A particle in a wavy disc with the harmonics 1, 2 and 5

A hard wall follows (ρ cos t, ρ sin t), with ρ = 1 + 0.15 cos t + 0.1 cos 2t − 0.05 cos 5t. Bound the lowest eigenvalue λ of the continuum −∇² inside.

Bounds, including those on the sums u and v, are rounded outwards (lower ones down, upper ones up). Percentages come from the printed bounds.

The area is 1.0175π, so Faber–Krahn gives λ ≥ 5.683. In polar coordinates, these two sums solve −∇²ψ = k²ψ exactly, for k = 2.4 and 2.44:

u = J₀(2.4r) + 0.35 J₁(2.4r) cos θ + 0.31 J₂(2.4r) cos 2θ + 0.07 J₃(2.4r) cos 3θ + 0.16 J₄(2.4r) cos 4θ − 4.5 J₅(2.4r) cos 5θ + 4.8 J₆(2.4r) cos 6θ + 35 J₇(2.4r) cos 7θ − 130 J₈(2.4r) cos 8θ
v = J₀(2.44r) + 0.36 J₁(2.44r) cos θ + 0.32 J₂(2.44r) cos 2θ + 0.06 J₃(2.44r) cos 3θ + 0.17 J₄(2.44r) cos 4θ − 4.2 J₅(2.44r) cos 5θ + 4.3 J₆(2.44r) cos 6θ + 31 J₇(2.44r) cos 7θ − 120 J₈(2.44r) cos 8θ

Along the part of the wall that symmetry doesn't repeat, with each term rounded to three decimals and left out if that gives zero:

t | r | u on the wall | v on the wall
0° | 1.200 | −0.217 + 0.134 + 0.150 + 0.020 + 0.019 − 0.163 + 0.044 + 0.069 − 0.047 = 0.009 | −0.235 + 0.132 + 0.155 + 0.018 + 0.021 − 0.163 + 0.043 + 0.068 − 0.049 = −0.010
15° | 1.219 | −0.233 + 0.124 + 0.130 + 0.015 + 0.010 − 0.045 − 0.020 + 0.026 = 0.007 | −0.251 + 0.121 + 0.135 + 0.013 + 0.011 − 0.045 − 0.019 + 0.028 = −0.007
30° | 1.223 | −0.237 + 0.110 + 0.075 − 0.010 + 0.153 − 0.049 − 0.067 + 0.027 = 0.002 | −0.255 + 0.107 + 0.078 − 0.011 + 0.153 − 0.048 − 0.066 + 0.028 = −0.014
45° | 1.141 | −0.160 + 0.106 − 0.013 − 0.016 + 0.093 + 0.035 − 0.032 = 0.013 | −0.179 + 0.106 − 0.011 − 0.018 + 0.093 + 0.035 − 0.034 = −0.008
60° | 1.000 | 0.003 + 0.091 − 0.067 − 0.014 − 0.005 − 0.037 + 0.016 + 0.010 + 0.006 = 0.003 | −0.018 + 0.092 − 0.070 − 0.012 − 0.006 − 0.037 + 0.016 + 0.010 + 0.006 = −0.019
75° | 0.904 | 0.127 + 0.051 − 0.104 − 0.008 + 0.004 − 0.045 − 0.010 + 0.003 = 0.018 | 0.107 + 0.052 − 0.110 − 0.007 + 0.004 − 0.045 − 0.010 + 0.003 = −0.006
90° | 0.900 | 0.133 − 0.120 + 0.007 − 0.009 − 0.005 = 0.006 | 0.113 − 0.126 + 0.008 − 0.009 − 0.005 = −0.019
105° | 0.923 | 0.102 − 0.050 − 0.107 + 0.008 + 0.004 + 0.049 + 0.012 + 0.003 = 0.021 | 0.082 − 0.051 − 0.112 + 0.007 + 0.004 + 0.049 + 0.012 + 0.003 = −0.006
120° | 0.900 | 0.133 − 0.098 − 0.060 + 0.011 − 0.004 + 0.023 + 0.009 − 0.005 + 0.003 = 0.012 | 0.113 − 0.100 − 0.063 + 0.010 − 0.004 + 0.023 + 0.009 − 0.005 + 0.003 = −0.014
135° | 0.859 | 0.189 − 0.142 + 0.007 − 0.006 − 0.026 − 0.005 − 0.004 = 0.013 | 0.169 − 0.145 + 0.006 − 0.007 − 0.026 − 0.005 − 0.004 = −0.012
150° | 0.877 | 0.164 − 0.172 + 0.058 − 0.003 − 0.035 − 0.008 + 0.007 + 0.002 = 0.013 | 0.144 − 0.176 + 0.061 − 0.004 − 0.035 − 0.008 + 0.007 + 0.002 = −0.009
165° | 0.955 | 0.060 − 0.183 + 0.111 − 0.009 + 0.004 + 0.015 + 0.004 + 0.004 = 0.006 | 0.040 − 0.186 + 0.116 − 0.008 + 0.005 + 0.015 + 0.004 + 0.004 = −0.010
180° | 1.000 | 0.003 − 0.182 + 0.134 − 0.014 + 0.010 + 0.073 + 0.016 − 0.021 − 0.012 = 0.007 | −0.018 − 0.184 + 0.140 − 0.012 + 0.012 + 0.073 + 0.016 − 0.021 − 0.012 = −0.006

A fine grid with a bound on the second derivative proves u ≥ 0.0019 and v ≤ −0.0034 on the whole wall. As v(0) = 1, a nodal domain of v lies inside, so λ ≤ 2.44² = 5.9536. If u were negative somewhere inside, that nodal domain would have the level 2.4², and so by Faber–Krahn an area of at least 1.004π. For r ≤ 0.15, |Jₘ(x)| ≤ (x/2)ᵐ/m! gives u ≥ J₀(0.36) − 0.069 > 0. The remaining area 0.995π is too small. So u is positive, and by Barta λ ≥ 2.4² = 5.76. Linear programs for the coefficients, which must leave a margin for the gaps in the grid, give:

highest order | lower | upper | gap/upper | time
0 | 3.82 | 7.91 | 52% | 0.2 s
1 | 4.56 | 7.36 | 38% | 0.4 s
2 | 5.25 | 6.41 | 18% | 0.4 s
4 | 5.34 | 6.27 | 15% | 0.6 s
7 | 5.73 | 5.98 | 4.2% | 0.9 s
11 | 5.814 | 5.890 | 1.3% | 1.2 s
17 | 5.843 | 5.861 | 0.31% | 1.8 s

The best lower bound, 5.843, beats Faber–Krahn by 2.8%.